Lowest level of a polyomino of 19 squares with free, attractive and repulsive walls

· · A · B ·
C D E F G H
I J K L M ·
N O P · · ·
Q R S · · ·

In the union of these 19 unit squares, a particle has the energy ∫|∇ψ|² + ∮αψ², so that ∂ψ/∂n + αψ = 0 on the boundary. Here α = 3 along the left of A; α = −0.5 along the right of M; and α = 0 (free, or Neumann) on every other wall. Bound the lowest eigenvalue λ, in the continuum, and decide its sign. How does λ respond to a change of one wall?

Bounds are rounded outwards (lower ones down, upper ones up). Gaps come from the printed numbers.

A constant ψ gives λ ≤ (3×1 − 0.5×1)/19 = 5/38. Along a straight run of squares, the energy per unit probability is at least the lowest level of an interval with the same length and end coefficients.

direction | runs | length | α at the ends | level ≥
along x | A | 1 | 0, 3 | 1.4219
along x | B | 1 | 0, 0 | 0
along x | CDEFGH | 6 | 0, 0 | 0
along x | IJKLM | 5 | −0.5, 0 | −0.2565
along x | NOP, QRS | 3 | 0, 0 | 0
along y | AEKPS | 5 | 0, 0 | 0
along y | BGM | 3 | 0, 0 | 0
along y | CINQ, DJOR | 4 | 0, 0 | 0
along y | FL | 2 | 0, 0 | 0
along y | H | 1 | 0, 0 | 0

No square's two runs are cheaper than I's, so slicing gives λ ≥ −0.2565.

From above, try a piecewise bilinear ψ with these corner values:

 ·  ·  1  4 13 12  ·
 6  6  4  7 12 13 15
 6  6  7  9 12 16 14
 6  7  7  9 13 20  ·
 7  7  7  7  ·  ·  ·
 7  7  7  7  ·  ·  ·

Summed over A to S, ∫|∇ψ|² = (108 + 4 + 0 + 24 + 76 + 106 + 60 + 22 + 4 + 4 + 24 + 76 + 228 + 4 + 0 + 16 + 0 + 0 + 0)/6 = 126 and ∫ψ² = (630 + 5626 + 1296 + 1200 + 1678 + 3652 + 6348 + 7576 + 1408 + 1642 + 2316 + 4198 + 8484 + 1642 + 1764 + 2032 + 1764 + 1764 + 1764)/36 = 4732/3. The integral of ψ² is 976/3 where α = −0.5 and 7 where α = 3. So λ ≤ −47/4732 ≤ −0.009932.

Hersch's method gives each shared edge its own number p, and adds p∫ψ² over that edge to the energy on one side and −p∫ψ² on the other, which changes nothing in total. Each square then separates into intervals with these Robin coefficients at their ends (α at walls), and λ is at least the lowest square's level. The table gives each interval's two coefficients and its ground state, with rounded constants and coordinates measured within the square, and adds up the exact levels, each rounded down.

square | x ends: ground state | y ends: ground state | level ≥
A | (3, 0): cos(1.19(1−x)) | (−1.008, 0): cosh(1.21(1−y)) | 1.4219 − 1.4553 = −0.0334
B | (0, 0): 1 | (−0.034, 0): cosh(0.185(1−y)) | −0.0344
C | (0, −0.022): cosh(0.149x) | (−0.012, 0): cosh(0.110(1−y)) | −0.0222 − 0.0121 = −0.0343
D | (0.022, 0.031): cos(0.230x − 0.095) | (−0.085, 0): cosh(0.296(1−y)) | 0.0527 − 0.0875 = −0.0348
E | (−0.031, −0.535): cosh(0.819x − 0.038) | (−0.083, 1.008): cos(0.798y + 0.10) | −0.6707 + 0.6362 = −0.0345
F | (0.535, −0.291): sin(0.286x + 0.49) | (−0.112, 0): cosh(0.341(1−y)) | 0.0816 − 0.1164 = −0.0348
G | (0.291, 0.034): cos(0.549x − 0.49) | (−0.327, 0.034): cosh(0.580(1−y) + 0.059) | 0.3015 − 0.3363 = −0.0348
H | (−0.034, 0): cosh(0.185(1−x)) | (0, 0): 1 | −0.0344
I | (0, −0.039): cosh(0.199x) | (−0.007, 0.012): cos(0.0701y + 0.10) | −0.0396 + 0.0049 = −0.0347
J | (0.039, −0.157): cosh(0.359x + 0.11) | (0.012, 0.085): cos(0.308y − 0.039) | −0.1292 + 0.0949 = −0.0343
K | (0.157, −0.364): cosh(0.532x + 0.30) | (0.173, 0.083): cos(0.499y − 0.33) | −0.2834 + 0.2487 = −0.0347
L | (0.364, −0.371): cosh(0.377x + 2.0) | (0, 0.112): cos(0.329y) | −0.1424 + 0.1079 = −0.0345
M | (0.371, −0.5): cosh(0.573x + 0.77) | (0, 0.327): cos(0.542y) | −0.3284 + 0.2942 = −0.0342
N | (0, −0.045): cosh(0.214x) | (0.004, 0.007): cos(0.105y − 0.038) | −0.0457 + 0.0109 = −0.0348
O | (0.045, −0.096): cosh(0.237x + 0.19) | (0.035, −0.012): cos(0.150y − 0.23) | −0.0563 + 0.0224 = −0.0339
P | (0.096, 0): cos(0.305(1−x)) | (0.061, −0.173): cosh(0.357y + 0.17) | 0.0930 − 0.1273 = −0.0343
Q | (0, −0.03): cosh(0.174x) | (0, −0.004): cosh(0.0633y) | −0.0304 − 0.0041 = −0.0345
R | (0.03, −0.028): cos(0.0340x − 0.72) | (0, −0.035): cosh(0.188y) | 0.0011 − 0.0355 = −0.0344
S | (0.028, 0): cos(0.167(1−x)) | (0, −0.061): cosh(0.250y) | 0.0277 − 0.0623 = −0.0346

Hence λ ≥ −0.0348, set by D, F, G and N. Subdividing tightens this. Each row below uses the optimal p on its grid for the lower bound, and Rayleigh–Ritz with piecewise biquadratic functions for the upper one. The best trial state's kinetic energy is 0.0893. Graded parts grow as 1:3:5:… from both ends.

parts per side | numbers p | functions | lower | upper | gap/kinetic energy | time
1 | 26 | 101 | −0.0344 | −0.0234 | 12% | 9 ms
2 equal | 128 | 353 | −0.0302 | −0.0249 | 5.9% | 20 ms
4 graded | 560 | 1313 | −0.0273 | −0.0258 | 1.7% | 50 ms
8 graded | 2336 | 5057 | −0.02635 | −0.02596 | 0.44% | 0.2 s
16 graded | 9536 | 19841 | −0.026086 | −0.025985 | 0.11% | 1.0 s

The attraction pulls λ below zero, which the bilinear trial state is the first to prove.

With a single wall changed, the same two methods give these enclosures of λ, for seven of the 16 walls.

wall | α | lower | upper
left of A | 3 → 0 | −0.05521 | −0.05511
right of M | −0.5 → 0 | 0.03627 | 0.03640
left of B | 0 → ∞ | 0.0503 | 0.0524
bottom of H | 0 → ∞ | 0.0607 | 0.0628
right of A | 0 → ∞ | −0.00095 | 0.00149
right of B | 0 → ∞ | 0.0494 | 0.0511
top of H | 0 → ∞ | 0.0527 | 0.0540